Lowest level of a quantum-well structure with 500 meV barriers

In this cross-section the outer rectangles reach to infinity. The inner columns are 3, 5 and 8 nm wide, and the inner rows, from the top, 8 and 4 nm high.

  1   [2]   3    4    5
 [6]  [7]   8   [9] [10]
 11  [12] [13] [14]  15
 16   17   18  [19]  20

Brackets mark the well material, with V = 0 and effective mass m = 0.04. Elsewhere V = 500 meV and m = 0.08. Bound the lowest level E of −∇·c∇ + V in the plane, where c = (38.1/m) meV·nm², and its binding energy below the continuum of the quantum wells. Where is the coarse lower bound's slack?

Bounds, including those on the binding energy, are rounded outwards (lower ones down, upper ones up). Gaps and binding energies come from the printed bounds.

In meV and nm, c = 952.5 in the well and 476.3 outside. Motion along any one column or row costs at least that line's one-dimensional lowest level ε.

line | well widths | ε ≥
column 1, 6, 11, 16 | 8 nm | 67.1
column 2, 7, 12, 17 | unbounded | 0
column 3, 8, 13, 18 | 4 nm | 156
column 4, 9, 14, 19 | unbounded | 0
column 5, 10, 15, 20 | 8 nm | 67.1
row 1, 2, 3, 4, 5 | 3 nm | 207
row 6, 7, 8, 9, 10 | unbounded and unbounded | 0
row 11, 12, 13, 14, 15 | 16 nm | 23.8
row 16, 17, 18, 19, 20 | 8 nm | 67.1

The outermost lines put the continuum's edge between 67.194 and 67.195. With ε as the potential along the other axis, and the smaller c throughout, the adiabatic bound is E ≥ 29.0 by columns and 23.5 by rows. Hard walls around an 8 nm strip give E ≤ 952.5×π²/64 ≤ 146.9, too high to show binding.

Hersch's method gives each shared border its own number p, and adds p∫ψ² over that border to the energy on one side and −p∫ψ² on the other, which changes nothing in total. Each rectangle then separates into intervals with these Robin coefficients at their ends (c∂ψ/∂n + pψ = 0), and E is at least the lowest rectangle's level. The table gives each interval's two coefficients and its ground state, with rounded constants and coordinates measured within the rectangle, and adds up the exact levels, each rounded down.

rectangle | x ends: ground state | y ends: ground state | level ≥
1 | (open, −40): exp(0.0840x) | (−450, open): exp(−0.945y) | 500 − 3.4 − 425.2 = 71.4
2 | (40, 440): cos(0.348x − 0.12) | (−230, open): exp(−0.241y) | 115.5 − 55.6 = 59.9
3 | (−440, −450): cosh(0.954x − 2.1) | (−60, open): exp(−0.126y) | 500 − 433.1 − 7.6 = 59.3
4 | (450, 20): sin(0.197x + 0.21) | (−460, open): exp(−0.966y) | 500 + 18.4 − 444.4 = 74.0
5 | (−20, open): exp(−0.0420x) | (−450, open): exp(−0.945y) | 500 − 0.9 − 425.2 = 73.9
6 | (open, −50): exp(0.0525x) | (330, 450): sin(0.253(8−y) + 0.49) | −2.7 + 60.7 = 58.0
7 | (50, 310): cos(0.319x − 0.16) | (−190, 230): sinh(0.198(8−y) + 1.2) | 97.1 − 37.3 = 59.8
8 | (−310, −380): cosh(0.803x − 1.1) | (−240, 60): cosh(0.504(8−y) + 0.26) | 500 − 307.1 − 121.1 = 71.8
9 | (380, 70): sin(0.188x + 0.44) | (10, 460): sin(0.164(8−y) + 0.33) | 33.6 + 25.4 = 59.0
10 | (−70, open): exp(−0.0735x) | (370, 450): sin(0.257(8−y) + 0.50) | −5.2 + 63.0 = 57.8
11 | (open, −310): exp(0.651x) | (100, −330): cosh(0.696y + 0.31) | 500 − 201.8 − 230.6 = 67.6
12 | (310, −270): sinh(0.274x + 1.2) | (520, 190): cos(0.368y − 0.98) | −71.7 + 129.2 = 57.5
13 | (270, −200): sinh(0.200x + 0.88) | (210, 240): cos(0.319y − 0.61) | −38.3 + 96.6 = 58.3
14 | (200, 260): cos(0.212x − 0.78) | (80, −10): cos(0.126y − 0.59) | 42.6 + 15.1 = 57.7
15 | (−260, open): exp(−0.546x) | (10, −370): cosh(0.780y + 0.027) | 500 − 142.0 − 289.6 = 68.4
16 | (open, −440): exp(0.924x) | (open, −100): exp(0.210y) | 500 − 406.6 − 21.0 = 72.4
17 | (440, 170): sin(0.541x + 0.53) | (open, −520): exp(1.09y) | 500 + 139.5 − 567.8 = 71.7
18 | (−170, −400): cosh(0.841x − 0.45) | (open, −210): exp(0.441y) | 500 − 336.8 − 92.6 = 70.6
19 | (400, 450): sin(0.260(8−x) + 0.50) | (open, −80): exp(0.0840y) | 64.5 − 6.8 = 57.7
20 | (−450, open): exp(−0.945x) | (open, −10): exp(0.0210y) | 500 − 425.2 − 0.3 = 74.5

Hence E ≥ 57.5, set by rectangle 12. Subdividing tightens this. Each row below uses the optimal p on its grid for the lower bound, and Rayleigh–Ritz with piecewise biquadratic functions for the upper one. Those end in exponential tails.

parts per inner side | per open side | numbers p | lower | upper | gap/binding | time
1 | 1 | 31 | 58.67 | 74.42 | 323% | 6 ms
2 | 2 | 142 | 61.35 | 63.04 | 35% | 20 ms
4 | 4 | 604 | 62.03 | 62.38 | 7.2% | 60 ms
8 | 8 | 2488 | 62.243 | 62.328 | 1.7% | 0.4 s
16 | 17 | 10676 | 62.302 | 62.324 | 0.45% | 6.7 s

It binds by 4.870 to 4.893 meV (the table divides by the first), where the adiabatic bound allows 38.2 and the certificate 9.7.

With undivided rectangles, the best p makes all 20 levels equal, and their Lagrange multipliers act as probabilities. On the best trial state the 20 inequalities have a total slack of 62.324 − 58.67 ≈ 3.7. The shares, uncertified, are:

rectangle | multiplier | trial probability | slack
9 | 25.9% | 27.1% | 16.0%
10 | 27.2% | 26.5% | 9.2%
19 | 21.8% | 23.9% | 2.1%
14 | 18.1% | 16.7% | 10.6%
13 | 2.9% | 1.7% | 3.7%
15 | 0.9% | 1.2% | 34.3%
18 | 0.6% | 0.7% | 12.7%
8 | 0.5% | 0.6% | 9.6%
5 | 0.6% | 0.5% | <0.1%
20 | 0.5% | 0.5% | 0.3%
the other ten together | 1.0% | 0.6% | 1.5%